A ring of 20 squares around 2/5 of a flux quantum

· · · A · ·
· B C D E ·
F G ○ ○ H ·
I J ○ ○ K L
M N O P Q R
· · · S T ·

A flux f = 2/5 threads the hole ○, and the lettered unit squares are field-free, with Neumann walls. Bound the lowest eigenvalue λ₁ of the continuum magnetic Laplacian.

Bounds, including those on the difference between two levels, are rounded outwards (lower ones down, upper ones up). Gaps and that difference come from the printed bounds.

For an upper bound, let ψ have constant modulus, and let its phase change only across the strips from the hole to the outside: C, H and O of length 1; AD, FG, IJ, KL and PS of length 2. They add like resistors, to Σ1/length = 11/2, so λ₁ ≤ (4π/5)²/(20×11/2) ≤ 0.0575.

From below, split ψ into its means on the squares and a remainder, which costs at least π². That gives 1/λ₁ ≤ 1/a + 1/π², where a is the lowest level of the squares' graph Laplacian, with the phase 4π/5 on NO. Less 0.0279, that matrix has these Gaussian pivots:

square | neighbours | diagonal | pivot
A | D | 0.9721 | 0.972
B | C G | 1.9721 | 1.972
C | B D | 1.9721 | 1.465
D | A C E | 2.9721 | 1.261
E | D H | 1.9721 | 1.179
F | G I | 1.9721 | 1.972
G | B F J | 2.9721 | 1.624
H | E K | 1.9721 | 1.091
I | F J M | 2.9721 | 2.302
J | G I N | 2.9721 | 1.578
K | H L Q | 2.9721 | 2.035
L | K R | 1.9721 | 1.481
M | I N | 1.9721 | 1.323
N | J M O | 2.9721 | 0.912
O | N P | 1.9721 | 0.875
P | O Q S | 2.9721 | 1.830
Q | K P R T | 3.9721 | 2.857
R | L Q | 1.9721 | 0.666
S | P T | 1.9721 | 1.292
T | Q S | 1.9721 | 0.00085

All 20 are positive, so a > 0.0279 and λ₁ ≥ 0.0278. On Crouzeix–Raviart triangles of diameter h:

h | edges | Liu's bound | linear Ritz | gap/Ritz | time
1 | 136 | 0.0305 | 0.0389 | 22% | 10 ms
1/2 | 512 | 0.0327 | 0.0361 | 9.4% | 30 ms
1/4 | 1984 | 0.0336 | 0.0350 | 4.0% | 50 ms
1/8 | 7808 | 0.03404 | 0.03458 | 1.6% | 0.2 s

Given Liu's bound on a higher level, Lehmann–Goerisch with quartic elements encloses two.

f | graph bound | given | λ₁ | λ₂ | strips' bound
1/16 | 0.000710 | λ₃ ≥ 0.248 | 0.0008662 to 0.0008663 | 0.1681 to 0.1682 | π²/7040 ≤ 0.00141
1/8 | 0.00282 | λ₃ ≥ 0.263 | 0.003459 to 0.003460 | 0.1538 to 0.1539 | π²/1760 ≤ 0.00561
1/4 | 0.0111 | λ₃ ≥ 0.299 | 0.01373 to 0.01374 | 0.1189 to 0.1190 | π²/440 ≤ 0.0225
3/8 | 0.0246 | λ₃ ≥ 0.329 | 0.03036 to 0.03037 | 0.08568 to 0.08570 | 9π²/1760 ≤ 0.0505
2/5 | 0.0278 | λ₃ ≥ 0.333 | 0.03430 to 0.03431 | 0.07968 to 0.07969 | 8π²/1375 ≤ 0.0575
7/16 | 0.0325 | λ₃ ≥ 0.338 | 0.04033 to 0.04034 | 0.07140 to 0.07142 | 49π²/7040 ≤ 0.0687
1/2 | 0.0376 | λ₃ ≥ 0.341 | 0.04709 to 0.04710 | 0.06320 to 0.06321 | π²/110 ≤ 0.0898

At f = 1/2 they avoid crossing by 0.0161 to 0.0162, and the lower quartic state has these probabilities, in percent and uncertified:

  ·   ·   · 0.1   ·   ·
  · 1.9 0.5 0.1 0.9   ·
4.8 3.9   ○   ○ 2.8   ·
5.9 5.8   ○   ○ 5.7 6.4
6.7 7.0 7.7 8.0 7.6 7.3
  ·   ·   · 8.5 8.4   ·